Sobolev-type inequalities for a quartic potential on the line

(a) A particle on the line has H = −d²/dx² + V with V = x⁴/4 + |x|³/2 + x²/2 (ħ²/2m = 1). E₀ is its lowest energy. Bound E₀ from below by integrals over the classically allowed region.
(b) E₀ is its lowest energy among odd states. The rest is as in (a).

Bounds are rounded outwards (lower ones down, upper ones up), and integrals are rounded up. Gaps and percentages come from the rounded numbers as printed.

(a) The ground state has no node, so work among even states. By symmetry all formulas are written for x > 0.

On the line, a well −v binds with energy at most κ², where κ^(2p − 1) = Cₚ∫vᵖ, C₁ = 1/2, C₂ = 3/16 and C₃ = 5/36 (Keller's sharp form of Sobolev's inequality). V increases, so with μ = V(R) it is at least μ − v, where v = μ − V on |x| < R and 0 elsewhere.

With x = Rs, μ − V = a(1 − s⁴) + b(1 − s³) + k(1 − s²), where a = R⁴/4, b = R³/2 and k = R²/2. With Iₚ = ∫vᵖ over (0, R), E₀ ≥ μ − (2CₚIₚ)^(2/(2p − 1)).

I₁ = R(4a/5 + 3b/4 + 2k/3) = R⁵/5 + 3R⁴/8 + R³/3. At R = 0.9, with each term rounded up, that is at most 0.1181 + 0.2461 + 0.243 = 0.6072, so E₀ ≥ (1/4)·0.9⁴ + (1/2)·0.9³ + (1/2)·0.9² − (0.6072)² > 0.5648.

I₂ = R(32a²/45 + 27ab/20 + 128ak/105 + 9b²/14 + 7bk/6 + 8k²/15) = 2R⁹/45 + 27R⁸/160 + 263R⁷/840 + 7R⁶/24 + 2R⁵/15. At R = 1.3, with each term rounded up, that is at most 0.472 + 1.377 + 1.965 + 1.408 + 0.496 = 5.718, so E₀ ≥ (1/4)·1.3⁴ + (1/2)·1.3³ + (1/2)·1.3² − ((3/8)·5.718)^(2/3) > 0.9946.

I₃ = R(128a³/195 + 113a²b/60 + 1984a²k/1155 + 2781ab²/1540 + 463abk/140 + 32ak²/21 + 81b³/140 + 67b²k/42 + 59bk²/40 + 16k³/35) = 2R¹³/195 + 113R¹²/1920 + 12311R¹¹/73920 + 125R¹⁰/448 + 33R⁹/112 + 59R⁸/320 + 2R⁷/35. At R = 1.5, with each term rounded up, that is at most 2 + 7.64 + 14.41 + 16.09 + 11.33 + 4.73 + 0.98 = 57.18, so E₀ ≥ (1/4)·1.5⁴ + (1/2)·1.5³ + (1/2)·1.5² − ((5/18)·57.18)^(2/5) > 1.0555.

Upper bound. The mean energy of any trial state is at least E₀. The state ψ = e^(−a²x²/2) has ⟨xⁿ⁺²⟩/⟨xⁿ⟩ = (n + 1)/(2a²) and ⟨x⟩ = 1/(√π·a), and kinetic energy a²/2. So ⟨H⟩ = a²/2 + 3/(16a⁴) + 1/(2√π·a³) + 1/(4a²), which has a minimum near a = 1.16, and a = 7/6 gives E₀ ≤ 49/72 + 243/2401 + 108/(343√π) + 9/49 < 1.1431.

So 1.0555 ≤ E₀ ≤ 1.1431, a gap of 7.7% of the zero-point energy. Numerically (uncertified) E₀ ≈ 1.13675. On the same scale the lower bounds 0.5648, 0.9946 and 1.0555 miss it by 50%, 13% and 7.1%, and the upper by 0.56%.

(b) Writing ψ = xf(|x|) makes f a radial function in 3 dimensions, with ∇²f = f″ + 2f′/x and weight x². Below, x stands for |x|.

In the variable ln x, H ≥ μ says that the well x²(μ − V) binds with κ ≤ 1/2. V increases, so for μ = V(R) it is enough that Cₚ∫x^(2p − 1)(μ − V)ᵖ dx over (0, R) is at most (1/2)^(2p − 1).

With x = Rs, μ − V = a(1 − s⁴) + b(1 − s³) + k(1 − s²), where a = R⁴/4, b = R³/2 and k = R²/2. Let Iₚ = ∫x^(2p − 1)(μ − V)ᵖ over (0, R).

I₁ = R²(a/3 + 3b/10 + k/4) = R⁶/12 + 3R⁵/20 + R⁴/8. At R = 1.2, with each term rounded up, that is at most 0.2489 + 0.3733 + 0.2592 = 0.8814, within the allowed 1, so E₀ ≥ (1/4)·1.2⁴ + (1/2)·1.2³ + (1/2)·1.2² = 1314/625 > 2.102.

I₂ = R⁴(a²/12 + 45ab/308 + 7ak/60 + 9b²/140 + 13bk/126 + k²/24) = R¹²/192 + 45R¹¹/2464 + 103R¹⁰/3360 + 13R⁹/504 + R⁸/96. At R = 1.2, with each term rounded up, that is at most 0.0465 + 0.1357 + 0.1899 + 0.1331 + 0.0448 = 0.55, within the allowed 2/3, so E₀ ≥ (1/4)·1.2⁴ + (1/2)·1.2³ + (1/2)·1.2² = 1314/625 > 2.102.

I₃ = R⁶(8a³/315 + 1532a²b/23205 + 29a²k/560 + 179ab²/3120 + 155abk/1716 + ak²/28 + b³/60 + 73b²k/1848 + 269bk²/8580 + k³/120) = R¹⁸/2520 + 383R¹⁷/185640 + 3637R¹⁶/698880 + 1061R¹⁵/137280 + 53R¹⁴/7392 + 269R¹³/68640 + R¹²/960. At R = 1.1, with each term rounded up, that is at most 0.0023 + 0.0105 + 0.024 + 0.0323 + 0.0273 + 0.0136 + 0.0033 = 0.1133, within the allowed 9/40, so E₀ ≥ (1/4)·1.1⁴ + (1/2)·1.1³ + (1/2)·1.1² = 65461/40000 > 1.636.

Upper bound. The state f = e^(−a²x²/2) has ⟨xⁿ⁺²⟩/⟨xⁿ⟩ = (n + 3)/(2a²) and ⟨x⟩ = 2/(√π·a), and kinetic energy 3a²/2. So ⟨H⟩ = 3a²/2 + 15/(16a⁴) + 2/(√π·a³) + 3/(4a²), which has a minimum near a = 1.23, and a = 5/4 gives E₀ ≤ 75/32 + 48/125 + 128/(125√π) + 12/25 < 3.786.

So 2.102 ≤ E₀ ≤ 3.786, a gap of 45% of the height above the bottom of the well. Numerically (uncertified) E₀ ≈ 3.7655. On the same scale the lower bounds 2.102, 2.102 and 1.636 miss it by 44%, 44% and 57%, and the upper by 0.54%.